Temple and Schur bounds for V₅ as an open chain of 5

Sites 1, 2, 4, 5 are V³⁺ (s = 1); site 3 is V⁴⁺ (s = 1/2). H = Σ J Sᵢ·Sⱼ over 4 bonds (model values, cm⁻¹):
J = 40 on 1–2
J = 30 on 4–5
J = 24 on 3–4
J = 20 on 2–3
Bound E(S), the lowest energy of total spin S, and find the ground state's spin.

Bounds are rounded outwards (lower ones down, upper ones up), and the squared elements w and the terms of Schur's sum are rounded up. Errors and differences come from the printed numbers.

With S(…) summing spins, H is H₀ = 40 S₁·S₂ + 30 S(3,5)·S₄ plus V = 20 S₂·S₃ − 6 S₃·S₄. If S(1,2), S(3,5) and S(3,4,5) have spins a, b and c, H₀ has Kambe's levels ε = 20 a(a+1) − 15 b(b+1) + 15 c(c+1) − 110. Piece by piece,
  20 S₂·S₃ ≥ −20×(1/2)×(1 + 1) = −20
  −6 S₃·S₄ ≥ −6×(1/2)×1 = −3
So V ≥ −20 − 3 = −23.

By Weyl, a sector's nth level is at least its nth ε − 23; ρ is this bound for n = 2. Its first Kambe state has ⟨H⟩ = η ≥ E, where each bond of V adds J × projection factors × the dot product of the groups it joins. V's squared elements w to other states follow from 6j symbols, and only nonzero ones are listed. Temple gives E ≥ η − Σw/(ρ − η) if η < ρ. The Schur complement gives E ≥ L if L < ρ and Σ w/(ε − 23 − L) ≤ η − L.

S = 1/2, 9 multiplets: (a, b, c) = (0, 3/2, 1/2) at ε = −155, (1, 3/2, 1/2) at −115, (0, 1/2, 1/2) at −110, (1, 1/2, 1/2) at −70, …
  η = −155 + 0 − 6×(1/3)×(−5/2) = −150, and ρ = −138.
  To (1, 3/2, 1/2) at −115: w = 20²×25/162 < 61.73
  To (0, 1/2, 1/2) at −110: w = 6²×2/9 = 8
  To (1, 1/2, 1/2) at −70: w = 20²×16/81 < 79.02
  To (1, 3/2, 3/2) at −70: w = 20²×10/81 < 49.39
  To (1, 1/2, 3/2) at −25: w = 20²×2/81 < 9.877
  Temple: E ≥ −150 − 208.017/12 ≥ −167.34.
  Schur: L = −155.93 works, as 61.73/17.93 + 8/22.93 + 79.02/62.93 + 49.39/62.93 + 9.877/107.93 ≤ 3.443 + 0.349 + 1.256 + 0.785 + 0.092 = 5.925 ≤ 5.93.

S = 3/2, 12 multiplets: (a, b, c) = (1, 3/2, 1/2) at ε = −115, (0, 3/2, 3/2) at −110, (1, 1/2, 1/2) at −70, (1, 3/2, 3/2) at −70, …
  η = −115 + 20×(1/2)×(5/9)×(1/2) − 6×(1/3)×(−5/2) = −965/9, between −107.223 and −107.222, and ρ = −133.
  To (0, 3/2, 3/2) at −110: w = 20²×5/81 < 24.7
  To (1, 1/2, 1/2) at −70: w = (20 − 3×6)²×2/81 < 0.09877
  To (1, 3/2, 3/2) at −70: w = 20²×25/648 < 15.44
  To (0, 1/2, 3/2) at −65: w = 20²×1/81 < 4.939
  To (2, 3/2, 1/2) at −35: w = 20²×125/1296 < 38.59
  To (1, 1/2, 3/2) at −25: w = 20²×5/648 < 3.087
  To (2, 1/2, 1/2) at 10: w = 20²×10/81 < 49.39
  To (2, 3/2, 3/2) at 10: w = 20²×25/648 < 15.44
  To (2, 1/2, 3/2) at 55: w = 20²×5/648 < 3.087
  Temple fails, as η ≥ ρ.
  Schur: L = −133.99 works, as 24.7/0.99 + 0.09877/40.99 + 15.44/40.99 + 4.939/45.99 + 38.59/75.99 + 3.087/85.99 + 49.39/120.99 + 15.44/120.99 + 3.087/165.99 ≤ 24.95 + 0.003 + 0.377 + 0.108 + 0.508 + 0.036 + 0.409 + 0.128 + 0.019 = 26.538 ≤ 26.767.

Diagonalization certifies −154.2073 ≤ E(1/2) ≤ −154.2072. Errors from that upper end, relative to η − E ≈ −150 + 154.2072 = 4.2072, with Schur and Ritz keeping the lowest Kambe states exactly:
  Weyl: ≥ −178 (566%)
  Temple: ≥ −167.34 (312%)
  1 state: ≥ −155.93 (41%), ≤ −150 (100%)
  2 states: ≥ −155.38 (28%), ≤ −151.70 (60%)
  3 states: ≥ −154.70 (12%), ≤ −152.26 (46%)
  5 states: ≥ −154.227 (0.47%), ≤ −154.130 (1.8%)
  8 states: ≥ −154.2073 (<0.01%), ≤ −154.2072 (<0.01%)

For other spins Weyl gives E(5/2) ≥ −93 from (1, 3/2, 3/2), E(7/2) ≥ −18 from (1, 3/2, 5/2), E(9/2) ≥ 62 from (2, 3/2, 5/2). So S = 1/2 is lowest, by between −133.99 + 154.2072 = 20.2172 and −107.222 + 154.2073 = 46.9853 cm⁻¹.